Onsager's bound for 35 line charges in a round harmonic trap

35 classical line charges (or point vortices) move in a plane: 25 of kind A (charge q = 1), 8 of kind B (charge q = 4) and 2 of kind C (charge q = 13). A pair at distance r has the energy −qq′ ln r, and the trap gives each particle qρ²/2, where ρ is its distance from the centre. Enclose the lowest energy E₀.

Bounds are rounded outwards (lower ones down, upper ones up). Gaps come from the printed bounds.

Onsager's idea is to smear each charge over a disc of radius a. By Newton's theorem that can only lower the repulsions, and it adds the self-energy q²(1/8 − ½ ln a). The result is a charged fluid, whose energy is convex in its density, so it can't lie below the fluid's equilibrium.

The fluid. A layer that encloses the charge y balances at ρ² = y, and adds (y/2)(1 − ln y) per unit charge, whose integral is y²(3/8 − ¼ ln y). Here y runs from 0 to 83, so ρ runs from 0 to 9.1104 and the energy is −5026.973.

Smearing also raises a particle's trap energy by (1/4)qa². The two costs are least at a² = q, when the disc has the fluid's density, and then total q²(3/8 − ½ ln a). The table uses the unrounded a.
kind | a | cost each | cost in all
A | 1 | 0.375 | 9.375
B | 2 | 0.45482 | 3.639
C | 3.6056 | −44.99411 | −89.988
Subtracting (−76.974) gives E₀ ≥ −4949.999.

The best of 300 numerical descents gives −4949.999 ≤ E₀ ≤ −4949.400. Its particles lie at these ρ:
kind | fluid | crystal | 2a | median distance to the nearest particle of any kind
A | 0.00–9.11 | 25 at 0.90–8.45 | 2.00 | 1.80
B | 0.00–9.11 | 2 at 3.80–3.86, 1 at 5.59, 5 at 7.19–7.29 | 4.00 | 2.71
C | 0.00–9.11 | 2 at 5.73–5.75 | 7.21 | 4.30

Overlapping discs account for 10.8% of the gap (uncertified, from unrounded values): 21 AA pairs within 2.00, the closest at 1.62 (2.3%); 22 AB pairs within 3.00, the closest at 2.62 (4.3%); 11 AC pairs within 4.61, the closest at 4.29 (2.3%); 6 BB pairs within 4.00, the closest at 3.65 (1.1%) and 5 BC pairs within 5.61, the closest at 5.35 (0.8%). The rest is the smeared crystal's energy above the fluid's. Relative to Σq² = 491, the gap is 0.12%. Other shapes, each at its best size, do no better:
smearing | lower bound | gap
hollow rings | −4973.8 | 5.0%
Gaussian clouds | −4959.5 | 2.1%
discs of one radius, 2.432 | −4992.9 | 8.9%